Six particles with a nuclear force without exchange: the lowest level of each permutation symmetry

Six particles of equal mass move in the three-dimensional continuum at zero total momentum, with H = Σpᵢ²/2m + Σv(rᵢⱼ) over 15 pairs and v(r) = 61 exp(−r²) − 60 exp(−(r/1.8)²). Units are MeV and fm, with ħ²/m = 41.47. Functions of their positions are sorted by Young diagrams, from the symmetric [6] to the antisymmetric [1,1,1,1,1,1]. Bound the bottom E of the spectrum for each diagram with at most four columns (as spin and isospin require of nucleons). Which orderings follow?

Bounds are rounded outwards (lower ones down, upper ones up). Gaps come from the printed numbers.

Pairs. At zero total momentum H is the sum over pairs of ap² + v with a = 82.94/6 (Hall–Post), so an even pair is above that operator's lowest even level, and an odd pair above its lowest odd one (0 if there is none). These are at least −8.179 and 0. On average, even pairs outnumber odd ones by the diagram's content, Σ(column − row).
Stars. H is also half the sum, over each choice of a central particle, of the others moving independently around it in ap² + v with a = 41.47/5 (Lévy-Leblond). They must fill its levels as if each column of the diagram were one kind of fermion. Let Fₙ be the sum of the lowest n states; labels such as 1p count the levels within a partial wave. A column of length n then contributes [(6 − n)Fₙ + nFₙ₋₁]/2. The lowest states are at or above −11.618 (1s), −4.015 (1p ×3) and 0 (the continuum).
diagram | content | even, odd pairs | pairs: E ≥
[4,2] | 5 | 10, 5 | −81.8
[4,1,1] | 3 | 9, 6 | −73.7
[3,3] | 3 | 9, 6 | −73.7
[3,2,1] | 0 | 7.5, 7.5 | −61.4
[3,1,1,1] | −3 | 6, 9 | −49.1
[2,2,2] | −3 | 6, 9 | −49.1
[2,2,1,1] | −5 | 5, 10 | −40.9
[2,1,1,1,1] | −9 | 3, 12 | −24.6
[1,1,1,1,1,1] | −15 | 0, 15 | 0
Stars beat pairs for none of these; for [1,1,1,1,1,1] they give 3 F₅ ≥ −71.0.

Upper bounds come from one determinant for each column, a product that has exactly that symmetry because the columns fill nested sets of oscillator orbitals, the lowest being exp(−r²/2s), filled in the order x, y, z, xx, xy, xz, yy, …. With Q quanta, their internal kinetic energy is 41.47(Q + 7.5)/2s, and their potential energy is a sum of Talmi integrals Iₖ, the means of v in the densities r²ᵏ exp(−r²/2s). The gap to the best lower bound is relative to the size of the lower bound. Where no s binds, separated particles give 0.
diagram | Q | ⟨V⟩ | s | E ≤ | gap
[4,2] | 2 | (39/4)I₀ + (9/2)I₁ + (3/4)I₂ | 1.54 | −61.3 | 25%
[4,1,1] | 2 | 9I₀ + 6I₁ | 1.5 | −60.5 | 18%
[3,3] | 3 | (33/4)I₀ + (9/2)I₁ + (9/4)I₂ | 1.7 | −34.4 | 53%
[3,2,1] | 3 | 7I₀ + 7I₁ + I₂ | 1.62 | −32.8 | 47%
[3,1,1,1] | 3 | 6I₀ + 9I₁ | 1.57 | −31.6 | 36%
[2,2,2] | 4 | 5I₀ + 8I₁ + 2I₂ | 1.81 | −5.9 | 88%
[2,2,1,1] | 4 | (17/4)I₀ + (19/2)I₁ + (5/4)I₂ | 1.75 | −4.7 | 89%
[2,1,1,1,1] | 5 | (23/8)I₀ + (95/8)I₁ − (19/8)I₂ + (21/8)I₃ | – | 0 | –
[1,1,1,1,1,1] | 7 | (29/2)I₁ − 5I₂ + (11/2)I₃ | – | 0 | –

What follows. The bounds order 18 of the 36 pairs of diagrams, through chains of these steps: [4,2] and [4,1,1] are below [3,1,1,1], [2,2,2] and [2,2,1,1]; [3,3], [3,2,1] and [3,1,1,1] are below [2,1,1,1,1] and [1,1,1,1,1,1]; [2,2,2] and [2,2,1,1] are below [1,1,1,1,1,1].